Which of P, Q, G, T1 and T2 are needed: three C–C π bonds and one C–C σ bond of triacetylene with its C3–C4–C5 angle at 120°

Triacetylene (C₆H₂, SMILES C#CC#CC#C, with its heavy atoms numbered from the left), with its C3–C4–C5 angle set to 120°. It lies in the xy plane. Bond lengths in Å: C1–C2 1.21; C2–C3 1.35; C3–C4 1.22. We keep 8 electrons in 8 delocalized RHF/6-31G orbitals, named by their main parts, and freeze the other 30. Filled in the mean field: 1 = σ(C2–C3), 2 = πz(C3–C4) + πz(C1–C2), 3 = π(C3–C4), 4 = πz(C3–C4) − πz(C1–C2). Empty: 5 = πz*(C3–C4) − πz*(C1–C2), 6 = π*(C3–C4), 7 = πz*(C3–C4) + πz*(C1–C2), 8 = σ*(C2–C3).

H = Σ h_pq E_pq + ½ Σ (pq|rs)(E_pq E_rs − δ_qr E_ps), where E_pq = a_p†a_q + b_p†b_q, and a and b annihilate up and down electrons. Our bounds are for this finite model, defined by these rounded integrals, with h_pq = h_qp, (pq|rs) = (qp|rs) = (rs|pq) and all others zero. Repulsion integrals under 12 were replaced by their mean field. All energies are in millihartree.
h11 = −3844, h22 = −2875, h33 = −2742, h44 = −2536, h55 = −2297, h66 = −2743, h77 = −2410, h88 = −2641, h13 = 13, h18 = 118, h24 = −242, h25 = −334, h36 = −301, h45 = 150, h47 = −312, h57 = −144
(11|11) = 740, (11|22) = 437, (11|33) = 323, (11|44) = 340, (11|55) = 362, (11|66) = 454, (11|77) = 441, (11|88) = 712, (22|22) = 375, (22|33) = 300, (22|44) = 337, (22|55) = 339, (22|66) = 358, (22|77) = 381, (22|88) = 447, (33|33) = 473, (33|44) = 297, (33|55) = 308, (33|66) = 450, (33|77) = 343, (33|88) = 334, (44|44) = 334, (44|55) = 335, (44|66) = 324, (44|77) = 349, (44|88) = 355, (55|55) = 357, (55|66) = 327, (55|77) = 361, (55|88) = 372, (66|66) = 517, (66|77) = 395, (66|88) = 472, (77|77) = 410, (77|88) = 465, (88|88) = 736
(12|12) = 43, (13|13) = 13, (15|15) = 30, (16|16) = 32, (17|17) = 21, (18|18) = 156, (24|24) = 121, (25|25) = 73, (27|27) = 65, (28|28) = 21, (35|35) = 13, (36|36) = 128, (37|37) = 13, (45|45) = 83, (47|47) = 74, (48|48) = 13, (57|57) = 138, (58|58) = 16, (67|67) = 14, (68|68) = 36, (78|78) = 38
(11|13) = −13, (11|24) = 14, (11|25) = 130, (11|36) = 118, (11|47) = 120, (11|57) = −23, (22|25) = 51, (22|36) = 51, (22|47) = 55, (22|57) = −16, (33|18) = −59, (33|24) = 107, (33|36) = −53, (33|45) = −75, (33|57) = 117, (44|36) = 18, (55|18) = 16, (55|24) = −12, (55|27) = −12, (55|57) = −12, (66|18) = −88, (66|24) = 99, (66|25) = 38, (66|27) = 27, (66|36) = 40, (66|45) = −47, (66|47) = 49, (66|57) = 93, (77|24) = 23, (77|25) = 41, (77|36) = 32, (77|45) = −20, (77|47) = 46, (77|57) = 12, (88|13) = −12, (88|24) = 13, (88|25) = 128, (88|36) = 121, (88|47) = 127, (88|57) = −27
(12|15) = 35, (12|48) = −21, (12|78) = −38, (13|16) = 18, (13|68) = −20, (14|17) = 12, (14|28) = −12, (15|48) = −17, (15|78) = −31, (16|38) = −16, (16|68) = −30, (17|28) = −21, (17|58) = −18, (18|24) = −74, (18|27) = −66, (18|36) = −33, (18|57) = −79, (24|27) = 25, (24|45) = −59, (24|57) = 121, (25|36) = 50, (25|47) = 70, (25|57) = −19, (27|36) = 42, (27|45) = 44, (27|57) = 15, (28|58) = 18, (35|37) = 12, (36|45) = 44, (36|47) = 60, (36|57) = −37, (38|68) = 17, (45|57) = −69, (47|57) = −14, (48|78) = 21

We want the energy E of the lowest singlet to within 5. In which order should the standard conditions be added, and which make others redundant? The variational 2-RDM (two-electron reduced density matrix) lower bound, or bootstrap, is a semidefinite program. Its unknowns are the one- and two-body moments (expectation values), and it minimizes ⟨H⟩ under conditions that the true state meets. The moments that it finds, the minimizer, need not be those of any state. They can be taken real, and averaged over spin rotations and the changes of orbitals' signs that leave H unchanged. They obey the sum rules ⟨N⟩ = 8, ⟨E_pq N⟩ = 8⟨E_pq⟩ and ⟨S²⟩ = 0, with ⟨b_p†a_q S₊⟩ = 0 since S₊ = Σ a_p†b_p annihilates a singlet. The usual conditions are ⟨O†O⟩ ≥ 0 for every O that removes two electrons (the P condition), adds two (Q) or moves one (G), and each splits into a singlet and a triplet block by the spin of O. We start with Q alone. We leave aside doublet T2, which is by far the largest block. At each step we try several further conditions, and keep the cheapest that meets the target, or else the cheapest that gains at least two thirds as much as the best.

For orbital 1, say, α1 = a1†a1, β1 = b1†b1, α1′ = 1 − α1, n1 = E11, m1 = 2 − n1, S1 is its spin, and z1, s1 and d1 project on zero, single and double occupation. A configuration lists the number of electrons in each orbital. The upper bound comes from a truncated configuration-interaction (CI) trial state, here multireference CISD (up to two electrons moved from 22220000, 22202000 or 21211010), at −14390.823. Its main configurations, with their weights rounded down, are 22220000 91.1%, 22202000 1.6%, 21211010 1.5%, 22020200 1.2%, 22110110 0.60%, 22111100 0.51%. We build several such states with the help of full CI, which is affordable here, and pick one with a small error. Full CI also guides the search, by showing how much is left to gain. Numbers are computed in floating point unless they are called proved. Proved bounds are rounded outwards. Unproved energies and gains can be off by 1 in their last digit, as we round them so that they add up. Working uses the printed numbers, an expectation value given without working uses the unrounded moments, and a 0 may be a small number rounded.

Step 1. Q alone gives −18466.711, which leaves a gap of 4075.888. We show a few of the moments, rounded, in units of 10⁻³. We mostly pick ones that differ a lot from the trial state's, or that a test below depends on.
moment | meaning | trial state | minimizer
d8 | σ*(C2–C3) doubly occupied | 3 | −2895
n6 | electrons in π*(C3–C4) | 51 | 2000
n8 | electrons in σ*(C2–C3) | 10 | −1895
S5·S8 | spin correlation of orbital 5 and σ*(C2–C3) | 0 | −1142
S7·S8 | spin correlation of orbital 7 and σ*(C2–C3) | −1 | −1102
E74 | an electron from orbital 4 to orbital 7 | −37 | 1001
E75 | an electron from orbital 5 to orbital 7 | 2 | −1545
Against the trial state, the minimizer changes the terms of H that move no electrons by −1269.82. Among the others, it saves most on moving an electron from orbital 5 to orbital 7 (−988.78), then an electron from orbital 4 to orbital 7 (−798.01), then an electron from orbital 2 to orbital 5 (−581.45).

To find the numbered tests, we scan thousands of simple inequalities at the minimizer, and pick a few that it breaks, favouring short ones with a large estimated gain.

(1) This tests a diagonal element of G on σ*(C2–C3), with u = α8.
⟨u†u⟩ = ⟨α8⟩ = −947, which is impossible. The trial state gives 5.1.

(2) This tests a diagonal element of P on σ*(C2–C3), with u = a8b8.
⟨u†u⟩ = ⟨α8β8⟩ = −2895, which is impossible. The trial state gives 3.2.

Erdahl's T1 condition is ⟨O†O + OO†⟩ ≥ 0 for any sum O of products of three annihilators. The three-body terms cancel. T2 is like T1, but for products of a creator followed by two annihilators. Doublet or quartet limits O to that spin.
A condition's cost is its number of Lagrange multipliers: one for an equation or inequality, and r(r + 1)/2 for each spin block with r rows, which makes 6304 for P, Q and G. Its least eigenvalue is that of its matrix at the current minimizer, in the moments' units, with a row for each distinct product of operators. Its gain is the rise in the bound when we add it and solve again.
condition | cost | least eigenvalue | gain
singlet P | 666 | −2989 | 2848.420
triplet P | 406 | −1000 | 2556.706
singlet G | 2080 | −11961 | 4036.739
triplet G | 2080 | −5981 | 3345.161
doublet T1 | 14196 | −2995 | 3530.131
quartet T1 | 1596 | −1000 | 2407.892
quartet T2 | 25200 | −5983 | 3466.148
We keep singlet P, and the gap falls to 1227.468.

Step 2.
moment | meaning | trial state | minimizer
n6n7 | electrons in π*(C3–C4) times electrons in orbital 7 | 11 | 1235
S3·S8 | spin correlation of π(C3–C4) and σ*(C2–C3) | 0 | 253
E75 | an electron from orbital 5 to orbital 7 | 2 | −29
E75n6 | an electron from orbital 5 to orbital 7, times electrons in π*(C3–C4) | 9 | −2561
E65E76 | electrons from orbital 5 to π*(C3–C4) and from π*(C3–C4) to orbital 7 | −4 | 2465
With K = n5 + n6 + n7 + n8 electrons excited, ⟨K(K − 1)⟩/⟨K⟩ would be 1 for double excitations alone. It is 1.06 in the trial state and 2.56 in the minimizer, whose excitations come in larger bunches.

(3) This tests the amplitude for moving an electron from orbital 5 to orbital 7 with the T1 operators u = a3a5a6 and v = a3a6a7, writing (u,v) for ⟨u†v + vu†⟩.
(u,u) = ⟨α3α5α6 + α3′α5′α6′⟩ = ⟨α3′ − α3′α5 − α3′α6 + α5α6⟩ = 192 − 160 − 192 + 118 = −42, which is already impossible
(v,v) = ⟨α3α6α7 + α3′α6′α7′⟩ = ⟨α3′ − α3′α6 − α3′α7 + α6α7⟩ = 192 − 192 − 184 + 380 = 196
(u,v) = ⟨a7†a5α3′ − a7†a5α6⟩ = 16 − (−838) = 854
For O = u − v, (O,O) = −42 + 196 − 2(854) = −1554, which is impossible. The trial state gives 0.4.

(4) This tests the amplitude for moving an electron from orbital 5 to orbital 7 with the P operators u = a5a6 and v = a6a7.
⟨u†u⟩ = ⟨α5α6⟩ = 118
⟨v†v⟩ = ⟨α6α7⟩ = 380
⟨u†v⟩ = ⟨−a7†a5α6⟩ = 838
For O = u − v, ⟨O†O⟩ = 118 + 380 − 2(838) = −1178, which is impossible. The trial state gives 10.2.

condition | cost | least eigenvalue | gain
triplet P | 406 | −762 | 653.267
singlet G | 2080 | −2363 | 1197.247
triplet G | 2080 | −651 | 611.650
doublet T1 | 14196 | −814 | 1156.313
quartet T1 | 1596 | −970 | 946.950
quartet T2 | 25200 | −1216 | 1138.523
We keep quartet T1, and the gap falls to 280.518.

Step 3.
moment | meaning | trial state | minimizer
m4 | holes in orbital 4 | 70 | 438
n5 | electrons in orbital 5 | 74 | 529
m3n6 | holes in π(C3–C4) times electrons in π*(C3–C4) | 77 | 624
E63E54 | electrons from π(C3–C4) to π*(C3–C4) and from orbital 4 to orbital 5 | −142 | −727
E63E74 | electrons from π(C3–C4) to π*(C3–C4) and from orbital 4 to orbital 7 | −154 | −613
⟨K(K − 1)⟩/⟨K⟩ is 2.70, against 1.06 in the trial state.

(5) This tests the amplitude for moving a pair from π(C3–C4) to π*(C3–C4) with the T2 operators u = b4†b3a6, v = b5†a6b6 and w = b5†a3b3.
(u,u) = ⟨β3β4′α6 + β3′β4α6′⟩ = ⟨β3′ − β3′β4′ − β3′α6 + β4′α6⟩ = 168 − 107 − 147 + 79 = −7, which is already impossible
(v,v) = ⟨β5′α6β6 + β5α6′β6′⟩ = ⟨β5 − β5α6 − β5β6 + α6β6⟩ = 265 − 134 − 110 + 118 = 139
(w,w) = ⟨α3β3β5′ + α3′β3′β5⟩ = ⟨1 − α3′ − β3′ − β5 + α3′β3′ + α3′β5 + β3′β5⟩ = 1000 − 168 − 168 − 265 + 122 + 98 + 114 = 733
(u,v) = ⟨−b4†b6†b5b3⟩ = −49
(u,w) = ⟨a6†b5†b4a3⟩ = −145
(v,w) = ⟨a6†b6†b3a3⟩ = −303
For O = 3u + 2v + w, (O,O) = 9(−7) + 4(139) + 733 + 12(−49) + 6(−145) + 4(−303) = −1444, which is impossible. The trial state gives 651.

(6) This tests the amplitude for moving a pair from π(C3–C4) to π*(C3–C4) with the T1 operators u = a2a3b6, v = a3b3a7 and w = a6b6a7.
(u,u) = ⟨α2α3β6 + α2′α3′β6′⟩ = ⟨β6 + α2′α3′ − α2′β6 − α3′β6⟩ = 168 + 75 − 97 − 147 = −1, which is already impossible
(v,v) = ⟨α3β3α7 + α3′β3′α7′⟩ = ⟨α7 + α3′β3′ − α3′α7 − β3′α7⟩ = 126 + 122 − 72 − 71 = 105
(w,w) = ⟨α6β6α7 + α6′β6′α7′⟩ = ⟨1 − α6 − β6 − α7 + α6β6 + α6α7 + β6α7⟩ = 1000 − 168 − 168 − 126 + 118 + 71 + 74 = 801
(u,v) = ⟨a7†b3†b6a2⟩ = −26
(u,w) = ⟨−a6†a7†a3a2⟩ = −193
(v,w) = ⟨a6†b6†b3a3⟩ = −303
For O = 3u + 2v + w, (O,O) = 9(−1) + 4(105) + 801 + 12(−26) + 6(−193) + 4(−303) = −1470, which is impossible. The trial state gives 620.

condition | cost | least eigenvalue | gain
triplet P | 406 | −29 | 10.943
singlet G | 2080 | −555 | 256.671
triplet G | 2080 | −100 | 18.599
doublet T1 | 14196 | −292 | 214.178
quartet T2 | 25200 | −265 | 199.550
The last addition has cut the gain of triplet P from 653.267 to 10.943. We keep singlet G, and the gap falls to 23.847.

Step 4. The unit is now 10⁻⁴.
moment | meaning | trial state | minimizer
d8 | σ*(C2–C3) doubly occupied | 32 | 86
m1n8 | holes in σ(C2–C3) times electrons in σ*(C2–C3) | 163 | 354
m2m4 | holes in orbital 2 times holes in orbital 4 | 195 | 727
n5n7 | electrons in orbital 5 times electrons in orbital 7 | 196 | 751
E81² | a pair from σ(C2–C3) to σ*(C2–C3) | −1080 | −1752
Against the trial state, the minimizer changes the terms of H that move no electrons by +25.44. Among the others, it saves most on moving a pair from σ(C2–C3) to σ*(C2–C3) (−10.48), then two electrons from orbitals 2 and 4 to orbitals 5 and 7 (−9.29), then a pair from π(C3–C4) to π*(C3–C4) (−8.17).
⟨K(K − 1)⟩/⟨K⟩ is 2.96, against 1.06 in the trial state.

(7) This tests the spins and occupations of σ(C2–C3), orbital 2 and σ*(C2–C3) with the T2 operators u = a2†a1a8 and v = b2†a1b8.
(u,u) = ⟨α1α2′α8 + α1′α2α8′⟩ = ⟨α1′ − α1′α2′ − α1′α8 + α2′α8⟩ = 97 − 44 − 95 + 42 = 0
(v,v) = ⟨α1β2′β8 + α1′β2β8′⟩ = ⟨α1′ − α1′β2′ − α1′β8 + β2′β8⟩ = 97 − 63 − 82 + 42 = −6, which is already impossible
(u,v) = ⟨a2†b8†b2a8⟩ = −23
For O = u + v, (O,O) = 0 + (−6) + 2(−23) = −52, which is impossible. The trial state gives 16.6.

(8) W = S7·S8 − 3 S2·S8 vanishes unless σ*(C2–C3) has an unpaired electron. If only orbital 7 has one too, W ≥ −¾, and if only 2 has, W ≥ −¾. If both have, W is −½ in the quartet and ½ ± ½√13 in the doublets. So, rounding down, W ≥ −(11/8) s8.
⟨(11/8) s8 + S7·S8 − 3 S2·S8⟩ = (11/8)(14) + (−29) − 3(35) ≈ −115, which is impossible. The trial state gives 24.8.

condition | cost | least eigenvalue | gain
triplet P | 406 | −1.8 | 0.030
triplet G | 2080 | −444 | 7.056
doublet T1 | 14196 | −176 | 13.789
quartet T2 | 25200 | −392 | 13.988
We keep doublet T1, and the gap falls to 10.058.

Step 5.
moment | meaning | trial state | minimizer
m3 | holes in π(C3–C4) | 522 | 655
n6 | electrons in π*(C3–C4) | 509 | 643
z3 | π(C3–C4) empty | 141 | 179
S3·S6 | spin correlation of π(C3–C4) and π*(C3–C4) | −174 | −217
E63² | a pair from π(C3–C4) to π*(C3–C4) | −2234 | −2520
⟨K(K − 1)⟩/⟨K⟩ is 1.64, against 1.06 in the trial state.

(9) This tests the amplitude for moving two electrons from σ(C2–C3) and π*(C3–C4) to π(C3–C4) and σ*(C2–C3) with the T2 operators u = b3†a1a3, v = b6†a1a6 and w = b6†a3a8.
(u,u) = ⟨α1α3β3′ + α1′α3′β3⟩ = ⟨β3′ + α1′α3′ − α1′β3′ − α3′β3′⟩ = 328 + 20 − 27 − 179 = 142
(v,v) = ⟨α1α6β6′ + α1′α6′β6⟩ = ⟨α6 − α1′α6 + α1′β6 − α6β6⟩ = 321 − 27 + 23 − 172 = 145
(w,w) = ⟨α3β6′α8 + α3′β6α8′⟩ = ⟨α8 + α3′β6 − α3′α8 − β6α8⟩ = 72 + 165 − 20 − 22 = 195
(u,v) = ⟨−a3†b6†b3a6⟩ = −145
(u,w) = ⟨a8†b3†b6a1⟩ = −4
(v,w) = ⟨a3†a8†a6a1⟩ = 47
For O = 5u + 5v − w, (O,O) = 25(142) + 25(145) + 195 + 50(−145) − 10(−4) − 10(47) = −310, which is impossible. The trial state gives 47.

condition | cost | least eigenvalue | gain
triplet P | 406 | 0.56 | 0.000
triplet G | 2080 | −75 | 2.223
quartet T2 | 25200 | −35 | 1.670
We keep triplet G, and the gap falls to 7.835.

We stop here, at our limit of five steps.

The bound falls short of the target.

T2′ extends T2 by letting each of its two squares add its own single annihilators, on any of the same orbitals, to O.
We are left with singlet Q, triplet Q, singlet P, quartet T1, singlet G, doublet T1 and triplet G, which cost 21690 and leave 7.835. For comparison, P, Q and G leave 18.550, and all nine blocks leave 7.145. Adding all of T2′ to those, at a cost of 164856, would leave 3.645.

For the conditions that we kept, the Lagrange multipliers write H as a constant plus terms with nonnegative expectation values (a sum-of-squares certificate, too long to print). Rounding them and the trial state, checking in exact arithmetic and rounding the result outwards proves −14398.658 ≤ E ≤ −14390.823.
Evaluating the certificate in the trial state shows where the remaining gap is, rounded so as to add up: 0.220 in singlet Q, 0.053 in triplet Q, 0.342 in singlet P, 0.113 in quartet T1, 3.943 in singlet G, 2.480 in doublet T1 and 0.684 in triplet G. Full CI gives −14393.634, so 2.811 of the gap is the trial state's own error.